Uncertainty principles compared for a Coulomb potential with a 1/r⁶ core in five dimensions

(a) A particle in five dimensions has H = −∇² + V with V = 4/r⁶ − 8/r (ħ²/2m = 1). E₀ is its lowest energy. Find which inequalities for the kinetic energy T bound E₀, and how well.
(b) As in (a), with V = 4/r⁶ − 20/r.

Bounds are rounded outwards (lower ones down, upper ones up). Gaps and percentages come from the rounded numbers as printed.

(a) The ground state has no node, so work among radial states. Here ∇²ψ = ψ″ + 4ψ′/r, with weight r⁴.

The radial field r^q has divergence (q + 4)r^(q − 1), so Cauchy–Schwarz gives 4T⟨r^(2q)⟩ ≥ (q + 4)²⟨r^(q − 1)⟩². The power means ⟨r^k⟩^(1/k) grow with k.

Hardy, q = −1. T ≥ (9/4)⟨1/r²⟩, so H ≥ U = −8/r + 9/(4r²) + 4/r⁶, and
  r⁶(U + 1472/363) = 1472r⁶/363 − 8r⁵ + 9r⁴/4 + 4 = (r − 11/8)²(1472r⁴/363 + 104r³/33 + 13r²/4 + 143r/48 + 1573/768) + 6275/49152 ≥ 0
gives E₀ ≥ −1472/363 > −4.06.

Coulomb, q = 0. With s = 1/⟨1/r⟩, T ≥ 4/s², while ⟨1/r⟩ = 1/s and ⟨1/r⁶⟩ ≥ 1/s⁶. So ⟨H⟩ ≥ F = −8/s + 4/s² + 4/s⁶, and
  s⁶(F + 81/25) = 81s⁶/25 − 8s⁵ + 4s⁴ + 4 = s(s − 3/2)²(81s³/25 + 43s²/25 + 187s/100 + 87/50) + (81/80)(s − 29/15)² + 431/2000 ≥ 0
gives E₀ ≥ −81/25 = −3.24.

Heisenberg, q = 1. With s = √⟨r²⟩, T ≥ 25/(4s²). But ⟨1/r⟩ ≥ 1/s points the wrong way for −8/r, so the minimum of −8/s + 25/(4s²) + 4/s⁶, about −2.399, is not shown to be a bound. Numerically it lies above E₀.

Upper bound. The mean energy of any trial state is at least E₀. Take ψ = φ = r⁴ e^(−3r), so that ψ′/φ = 4/r − 3. Averaging over the normalized φ², ⟨rⁿ⁺¹⟩/⟨rⁿ⟩ = (n + 13)/6, so ⟨1/r⁶⟩ = 27/385, ⟨1/r²⟩ = 3/11 and ⟨1/r⟩ = 1/2. Then
  kinetic = ⟨9 − 24/r + 16/r²⟩ = 9 − 12 + 48/11 = 15/11
  potential = ⟨−8/r + 4/r⁶⟩ = −4 + 108/385 = −1432/385
and E₀ ≤ 15/11 − 1432/385 = −907/385 < −2.35.

So −3.24 ≤ E₀ ≤ −2.35, a gap of 37% of the binding energy. Numerically (uncertified) E₀ ≈ −2.428. On the same scale the lower bounds −4.06 and −3.24 miss it by 67% and 33%, and the upper by 3.2%.

(b) Hardy, q = −1. T ≥ (9/4)⟨1/r²⟩, so H ≥ U = −20/r + 9/(4r²) + 4/r⁶, and
  r⁶(U + 2384/169) = 2384r⁶/169 − 20r⁵ + 9r⁴/4 + 4 = (r − 13/12)²(2384r⁴/169 + 412r³/39 + 103r²/12 + 1339r/216 + 17407/5184) + 44201/746496 ≥ 0
gives E₀ ≥ −2384/169 > −14.11.

Coulomb, q = 0. With s = 1/⟨1/r⟩, T ≥ 4/s², while ⟨1/r⟩ = 1/s and ⟨1/r⁶⟩ ≥ 1/s⁶. So ⟨H⟩ ≥ F = −20/s + 4/s² + 4/s⁶, and
  s⁶(F + 3088/243) = 3088s⁶/243 − 20s⁵ + 4s⁴ + 4 = (s − 9/8)²(3088s⁴/243 + 232s³/27 + 29s²/4 + 87s/16 + 783/256) + 2113/16384 ≥ 0
gives E₀ ≥ −3088/243 > −12.71.

Heisenberg, q = 1. With s = √⟨r²⟩, T ≥ 25/(4s²). But ⟨1/r⟩ ≥ 1/s points the wrong way for −20/r, so the minimum of −20/s + 25/(4s²) + 4/s⁶, about −10.99, is not shown to be a bound.

Upper bound. Take ψ = φ = r^(13/2) e^(−6r), so that ψ′/φ = 13/(2r) − 6. Averaging over the normalized φ², ⟨rⁿ⁺¹⟩/⟨rⁿ⟩ = (n + 18)/12, so ⟨1/r⁶⟩ = 2592/7735, ⟨1/r²⟩ = 9/17 and ⟨1/r⟩ = 12/17. Then
  kinetic = ⟨36 − 78/r + 169/(4r²)⟩ = 36 − 936/17 + 1521/68 = 225/68
  potential = ⟨−20/r + 4/r⁶⟩ = −240/17 + 10368/7735 = −98832/7735
and E₀ ≤ 225/68 − 98832/7735 < −9.46.

So −12.71 ≤ E₀ ≤ −9.46, a gap of 50% of the zero-point energy (6.45). Numerically (uncertified) E₀ ≈ −9.615. On the same scale the lower bounds −14.11 and −12.71 miss it by 70% and 48%, and the upper by 2.4%.